Can one electron bind four equal nuclei as a triangle with a tail? Bounding the critical charge with a few certificates

An electron moves around these fixed nuclei, whose positions in bohr are R times these (x, y, z):
  1: charge 1 at (0.18, 0, 0)
  2: charge 1 at (−0.69, 0.5, 0)
  3: charge 1 at (−0.69, −0.5, 0)
  4: charge 1 at (1.2, 0, 0)
E(R) is the ground-state energy. In atomic units, without the constant repulsion between the nuclei, H = −∇²/2 + V, where V is the sum over the nuclei of −(charge)/(distance from the nucleus). Write Δ for ∇².

The nuclei repel with an energy C/R, where C, the sum of their inverse distances at R = 1, is just over 4.996. If every nucleus has charge Z ≤ 2 instead, and all distances are divided by Z, the total energy is Z²(E(R) + ZC/R). An atom and bare nuclei far apart have −Z²/2. So the shape is bound only if
  ZC < −R(E(R) + 1/2).
Variational calculations with many Gaussians find the right side largest near R = 2.7, where E ≈ −1.6748 makes it 3.172 (computed). So the condition can be met up to about Z = 0.635. The task is to prove, without a basis set, that the right side is at most K = 3.27 for every R up to 10.

A few values of R are enough. With lengths in units of R, R²H is the kinetic energy plus R times a fixed potential, so R²E(R) is a minimum of linear functions of R. It is therefore concave, and lies above its chords. It is 0 at R = 0. The claim is that it lies above the parabola −R²/2 − KR. If a proved bound E ≥ e puts it above by a margin
  m = R²(1/2 + e) + KR,
call √(2m) that point's radius. The chord between two points R₁ < R₂ stays above the parabola if R₂ − R₁ is at most the sum of their radii, since the tangent from each point touches the parabola one radius away. So it is enough to cover the range from 0 to 10 with intervals of these radii, the last of them centred at 10 or beyond.

The local energy of φ = exp(−S) is
  W = Hφ/φ = V + ΔS/2 − |∇S|²/2.
For any state ψ, integration by parts gives ⟨ψ|H − W|ψ⟩ = ∫|∇ψ − ψ∇φ/φ|²/2 ≥ 0, so E ≥ inf W (Barta's inequality). Here S must be finite inside the region. It may have cusps, but no kink across a surface, which would add a delta function to W. “Proved” means that W ≥ the bound was verified for all configurations by interval arithmetic on boxes, with 1/r as a coordinate far away, and with each pole bounded through its coefficient. Proved bounds on E, and their radii, are rounded down.

Terms that are alike share a coefficient, and are written as sums:
  Σ is over all the nuclei
  Σ_A is over nucleus 1
  Σ_B is over nuclei 2 and 3
  Σ_C is over nucleus 4
  Σ_K is over the pairs (1, 2) and (1, 3), 1.0R apart
  Σ_L is over the pair (1, 4), 1.0R apart
  Σ_M is over the pair (2, 3), 1.0R apart
Inside a sum, a is the electron's distance from the first nucleus and b from the second. So |∇a| = 1 and Δa = 2/a, and c = ∇a·∇b is the cosine of the angle between the directions to the two nuclei. Also r² = x² + y² + z².

Each new term in S comes from a scan of simple ones, with constants sized from the charges and the variational calculation at that R. Every candidate in turn is added, with all the coefficients roughly optimized, and one is picked by how much of the gap to the computed E it closes, with a penalty for its length. The other candidates shown are sampled afterwards, favouring those that gain, but leaving out any that beat it or nearly tie.

Round 1. Try R = 0.8. There E ≈ −3.66 (computed), which would allow a radius of 1.1. With only the terms Σ_A(a), Σ_B(a) and Σ_C(a), S loses too much of the margin. Try about 60 candidates for another term, including these:
  term | best bound | radius
  ln(Σ_A(exp(−0.5a)) + Σ_B(exp(−0.5a)) + 0.7 Σ_C(exp(−0.5a))) | −3.83 | 0.98
  ln(Σ(exp(−0.5a))) | −3.86 | 0.96
  ln(2 Σ_A(exp(−1.2a)) + Σ_B(exp(−1.2a)) + Σ_C(exp(−1.2a))) | −3.77 | 1.0
Keep ln(2 Σ_A(exp(−1.2a)) + Σ_B(exp(−1.2a)) + Σ_C(exp(−1.2a))).
With S = −0.2 Σ_A(a) + 0.26 Σ_B(a) + 0.2 Σ_C(a) − 1.6 ln(2 Σ_A(exp(−1.2a)) + Σ_B(exp(−1.2a)) + Σ_C(exp(−1.2a))), E ≥ −3.8 is proved.
So m = 0.8²(1/2 − 3.8) + 3.27×0.8 ≈ 0.504, and the radius is at least 1, which reaches from 0 to 1.8. The intervals now reach R = 1.8.

Round 2. Step beyond the intervals by about the last radius, and try R = 2.7. There E ≈ −1.675 (computed), which would allow a radius of 0.73. The terms so far give at best −1.774 (computed), which loses too much of the margin. Try about 210 candidates for another term, including these:
  term | best bound | radius
  ln(1.5 Σ_A(exp(−0.8a)) + Σ_B(exp(−0.8a)) + Σ_C(exp(−0.8a))) | −1.727 | none
  Σ_K(ab/(a + b)) | −1.769 | none
  Σ_C(√(5 + a²)) | −1.772 | none
  Σ_K((a − b)²) | −1.774 | none
Keep ln(1.5 Σ_A(exp(−0.8a)) + Σ_B(exp(−0.8a)) + Σ_C(exp(−0.8a))). That is still too low, so try about 170 candidates for another term, including these:
  term | best bound | radius
  Σ_K((a − b)⁴) | −1.722 | none
  Σ_L((a − b)³) | −1.716 | none
  ln(Σ_A(exp(−0.8a)) + Σ_B(exp(−0.8a)) + 2 Σ_C(exp(−0.8a))) | −1.708 | 0.21
Keep ln(Σ_A(exp(−0.8a)) + Σ_B(exp(−0.8a)) + 2 Σ_C(exp(−0.8a))). That is still too low, so try about 170 candidates for another term, including these:
  term | best bound | radius
  Σ_M(ab/(0.5 + a + b)) | −1.708 | 0.21
  Σ_L((a − b)⁴) | −1.707 | 0.24
  x/√(5 + r²) | −1.700 | 0.40
Keep x/√(5 + r²). That is still too low, so try about 190 candidates for another term, including these:
  term | best bound | radius
  ln(Σ(1/(3 + a))) | −1.6953 | 0.48
  x²y²/(2 + r²)³ | −1.6993 | 0.41
  ln(Σ(1/(5 + a)²)) | −1.6950 | 0.48
  ln(Σ(1/(0.5 + a)²)) | −1.6989 | 0.42
Keep ln(Σ(1/(5 + a)²)). That is still too low, so try about 190 candidates for another term, including these:
  term | best bound | radius
  Σ_L(ln(5 + (a − b)²)) | −1.6906 | 0.55
  Σ_A(1/(2 + a²)) | −1.6933 | 0.51
  Σ_A(1/(0.5 + a²)) | −1.6937 | 0.50
Keep Σ_L(ln(5 + (a − b)²)).
With S = −0.104 Σ_A(a) + 0.087 Σ_B(a) + 0.268 Σ_C(a) + 0.217 ln(2 Σ_A(exp(−1.2a)) + Σ_B(exp(−1.2a)) + Σ_C(exp(−1.2a))) − 3.6 ln(1.5 Σ_A(exp(−0.8a)) + Σ_B(exp(−0.8a)) + Σ_C(exp(−0.8a))) + 1.4 ln(Σ_A(exp(−0.8a)) + Σ_B(exp(−0.8a)) + 2 Σ_C(exp(−0.8a))) + 0.5x/√(5 + r²) + 0.9 ln(Σ(1/(5 + a)²)) + 0.15 Σ_L(ln(5 + (a − b)²)), E ≥ −1.692 is proved.
So m = 2.7²(1/2 − 1.692) + 3.27×2.7 ≈ 0.139, and the radius is at least 0.52, which reaches from 2.18 to 3.22. That leaves a hole between 1.8 and 2.18.

Round 3. Try R = 2, inside the hole. There E ≈ −2.061 (computed), which would allow a radius of 0.77.
With S = −0.114 Σ_A(a) + 0.14 Σ_B(a) + 0.24 Σ_C(a) − 0.03 ln(2 Σ_A(exp(−1.2a)) + Σ_B(exp(−1.2a)) + Σ_C(exp(−1.2a))) − 3 ln(1.5 Σ_A(exp(−0.8a)) + Σ_B(exp(−0.8a)) + Σ_C(exp(−0.8a))) + ln(Σ_A(exp(−0.8a)) + Σ_B(exp(−0.8a)) + 2 Σ_C(exp(−0.8a))) + 0.3x/√(5 + r²) + 0.9 ln(Σ(1/(5 + a)²)) + 0.1 Σ_L(ln(5 + (a − b)²)), E ≥ −2.091 is proved.
So m = 2²(1/2 − 2.091) + 3.27×2 ≈ 0.176, and the radius is at least 0.59, which reaches from 1.41 to 2.59. The intervals now reach R = 3.22.

Round 4. Step beyond the intervals by about the last radius, and try R = 3.7. There E ≈ −1.346 (computed), which would allow a radius of 1.0.
With S = −0.016 Σ_A(a) + 0.064 Σ_B(a) + 0.13 Σ_C(a) + 0.24 ln(2 Σ_A(exp(−1.2a)) + Σ_B(exp(−1.2a)) + Σ_C(exp(−1.2a))) − 3.02 ln(1.5 Σ_A(exp(−0.8a)) + Σ_B(exp(−0.8a)) + Σ_C(exp(−0.8a))) + 1.2 ln(Σ_A(exp(−0.8a)) + Σ_B(exp(−0.8a)) + 2 Σ_C(exp(−0.8a))) + 0.3x/√(5 + r²) + 0.2 ln(Σ(1/(5 + a)²)) + 0.14 Σ_L(ln(5 + (a − b)²)), E ≥ −1.367 is proved.
So m = 3.7²(1/2 − 1.367) + 3.27×3.7 ≈ 0.230, and the radius is at least 0.67, which reaches from 3.03 to 4.37. The intervals now reach R = 4.37.

Round 5. Step beyond the intervals by about the last radius, and try R = 5. There E ≈ −1.108 (computed), which would allow a radius of 1.5.
With S = 0.025 Σ_A(a) + 0.048 Σ_B(a) + 0.05 Σ_C(a) + 0.37 ln(2 Σ_A(exp(−1.2a)) + Σ_B(exp(−1.2a)) + Σ_C(exp(−1.2a))) − 3 ln(1.5 Σ_A(exp(−0.8a)) + Σ_B(exp(−0.8a)) + Σ_C(exp(−0.8a))) + 1.2 ln(Σ_A(exp(−0.8a)) + Σ_B(exp(−0.8a)) + 2 Σ_C(exp(−0.8a))) + 0.1x/√(5 + r²) − 0.2 ln(Σ(1/(5 + a)²)) + 0.14 Σ_L(ln(5 + (a − b)²)), E ≥ −1.133 is proved.
So m = 5²(1/2 − 1.133) + 3.27×5 ≈ 0.525, and the radius is at least 1.02, which reaches from 3.98 to 6.02. The intervals now reach R = 6.02.

Round 6. Step beyond the intervals by about the last radius, and try R = 7. There E ≈ −0.926 (computed), which would allow a radius of 2.0.
With S = −0.097 Σ_A(a) + 0.062 Σ_B(a) + 0.1 Σ_C(a) + 0.32 ln(2 Σ_A(exp(−1.2a)) + Σ_B(exp(−1.2a)) + Σ_C(exp(−1.2a))) − 2 ln(1.5 Σ_A(exp(−0.8a)) + Σ_B(exp(−0.8a)) + Σ_C(exp(−0.8a))) + 0.3 ln(Σ_A(exp(−0.8a)) + Σ_B(exp(−0.8a)) + 2 Σ_C(exp(−0.8a))) − 0.06x/√(5 + r²) − 0.4 ln(Σ(1/(5 + a)²)) − 0.1 Σ_L(ln(5 + (a − b)²)), E ≥ −0.941 is proved.
So m = 7²(1/2 − 0.941) + 3.27×7 ≈ 1.28, and the radius is at least 1.6, which reaches from 5.4 to 8.6. The intervals now reach R = 8.6.

Round 7. The end of the range needs a certificate of its own, so try R = 10. There E ≈ −0.798 (computed), which would allow a radius of 2.4.
With S = −0.05 Σ_A(a) + 0.038 Σ_B(a) + 0.07 Σ_C(a) + 1.32 ln(2 Σ_A(exp(−1.2a)) + Σ_B(exp(−1.2a)) + Σ_C(exp(−1.2a))) − 4 ln(1.5 Σ_A(exp(−0.8a)) + Σ_B(exp(−0.8a)) + Σ_C(exp(−0.8a))) + 0.8 ln(Σ_A(exp(−0.8a)) + Σ_B(exp(−0.8a)) + 2 Σ_C(exp(−0.8a))) − 0.02x/√(5 + r²) − 0.2 ln(Σ(1/(5 + a)²)) − 0.1 Σ_L(ln(5 + (a − b)²)), E ≥ −0.804 is proved.
So m = 10²(1/2 − 0.804) + 3.27×10 ≈ 2.30, and the radius is at least 2.14, which reaches from 7.86 to 12.14. The intervals now reach R = 12.14.

These 7 certificates prove E(R) ≥ −1/2 − 3.27/R for all R ≤ 10. So at none of those sizes can one electron bind this shape if 0.655 ≤ Z ≤ 2, where the lower end is just over K/C. In particular, H₄³⁺ is not bound in this shape at any of these sizes.